Bazley's bounds for a two-electron quantum dot, with truncated Coulomb repulsion

Two electrons in ℝ² have H = ½(p₁² + p₂² + r₁² + r₂²) + V in oscillator units, with V = 8/(1 + r) at distance r. E is the lowest level with relative angular momentum 0 (a singlet) and an unexcited centre of mass.

Bounds are rounded outwards (lower ones down, upper ones up). Gaps and other percentages come from the printed numbers.

Write the state as f(r) times the free exp(−r²/4). On f, H = 2 + K + V, and means ⟨…⟩ have the weight r exp(−r²/2). Here Krᵏ = k rᵏ − k² rᵏ⁻², so Kr² = −4 + 2r² and Kr⁴ = −16r² + 4r⁴. ⟨Krᵏ⟩ = 0 and ⟨r⟩ = μ = √(π/2) ≈ 1.253314 give ⟨r²⟩ = 2, ⟨r³⟩ = 3μ, ⟨r⁴⟩ = 8, ⟨r⁵⟩ = 15μ, ⟨r⁶⟩ = 48, ⟨r⁷⟩ = 105μ, ⟨r⁸⟩ = 384 and ⟨r⁹⟩ = 945μ.

K has eigenfunctions f₀ = 1, f₁ = 1 − (1/2)r² and f₂ = 1 − r² + (1/8)r⁴, at 0, 2 and 4, and ⟨f₁²⟩ = ⟨1 − r² + (1/4)r⁴⟩ = 1 − 2 + 2 = 1 and ⟨f₂²⟩ = ⟨1 − 2r² + (5/4)r⁴ − (1/4)r⁶ + (1/64)r⁸⟩ = 1 − 4 + 10 − 12 + 6 = 1. If P projects on the first n, Schwarz's inequality gives Bazley's V ≥ P(PV⁻¹P)⁻¹P. K plus this smaller operator is an n × n matrix with all other levels untouched, so its levels are lower bounds. V⁻¹ = (1 + r)/8 needs
⟨f₀|1 + r|f₀⟩ = ⟨1 + r⟩ = 1 + μ
⟨f₀|1 + r|f₁⟩ = ⟨1 + r − (1/2)r² − (1/2)r³⟩ = 1 + μ − 1 − (3/2)μ = −(1/2)μ
⟨f₁|1 + r|f₁⟩ = ⟨1 + r − r² − r³ + (1/4)r⁴ + (1/4)r⁵⟩ = 1 + (7/4)μ
⟨f₀|1 + r|f₂⟩ = ⟨1 + r − r² − r³ + (1/8)r⁴ + (1/8)r⁵⟩ = −(1/8)μ
⟨f₁|1 + r|f₂⟩ = ⟨1 + r − (3/2)r² − (3/2)r³ + (5/8)r⁴ + (5/8)r⁵ − (1/16)r⁶ − (1/16)r⁷⟩ = −(11/16)μ
⟨f₂|1 + r|f₂⟩ = ⟨1 + r − 2r² − 2r³ + (5/4)r⁴ + (5/4)r⁵ − (1/4)r⁶ − (1/4)r⁷ + (1/64)r⁸ + (1/64)r⁹⟩ = 1 + (145/64)μ.
Normalized, V⁻¹ ≈ [[0.2817, −0.07833, −0.01958], [−0.07833, 0.3992, −0.1077], [−0.01958, −0.1077, 0.4799]], which is inverted before rounding.
n = 1 gives the level 8/(1 + μ) ≈ 3.550, but f₁ stays at 2, so only E − 2 ≥ 2.
For n = 2, inverting and adding K gives [[3.7553, 0.7369], [0.7369, 4.6499]], with lowest eigenvalue 4.2026 − √(0.4473² + 0.7369²) ≈ 3.341 < 4, so E − 2 ≥ 3.340.
For n = 3, inverting and adding K gives [[3.808, 0.840, 0.344], [0.840, 4.852, 0.674], [0.344, 0.674, 6.249]], with lowest eigenvalue 3.341 < 6, so E − 2 ≥ 3.340.

Rayleigh–Ritz in the same functions gives upper bounds. Here are the bounds on E − 2, with gaps relative to V's shift of this level, about 3.34.
n | lower | upper | gap
1 | 2.000 | 3.862 | 56%
2 | 3.3405 | 3.3428 | 0.069%
4 | 3.3407 | 3.3424 | 0.051%
8 | 3.34129 | 3.34195 | 0.020%
16 | 3.34162 | 3.34185 | 0.0069%
32 | 3.341761 | 3.341827 | 0.0020%
The last step divides the gap by 0.0069/0.0020 ≈ 3.5, and 93% of the rest is the lower bound's, measured from the middle of the final enclosure. Inner projections and Rayleigh–Ritz on 12 powers of r, odd ones included (60 ms), give 3.341822469 ≤ E − 2 ≤ 3.341822512. Altogether 5.341822469 ≤ E ≤ 5.341822512.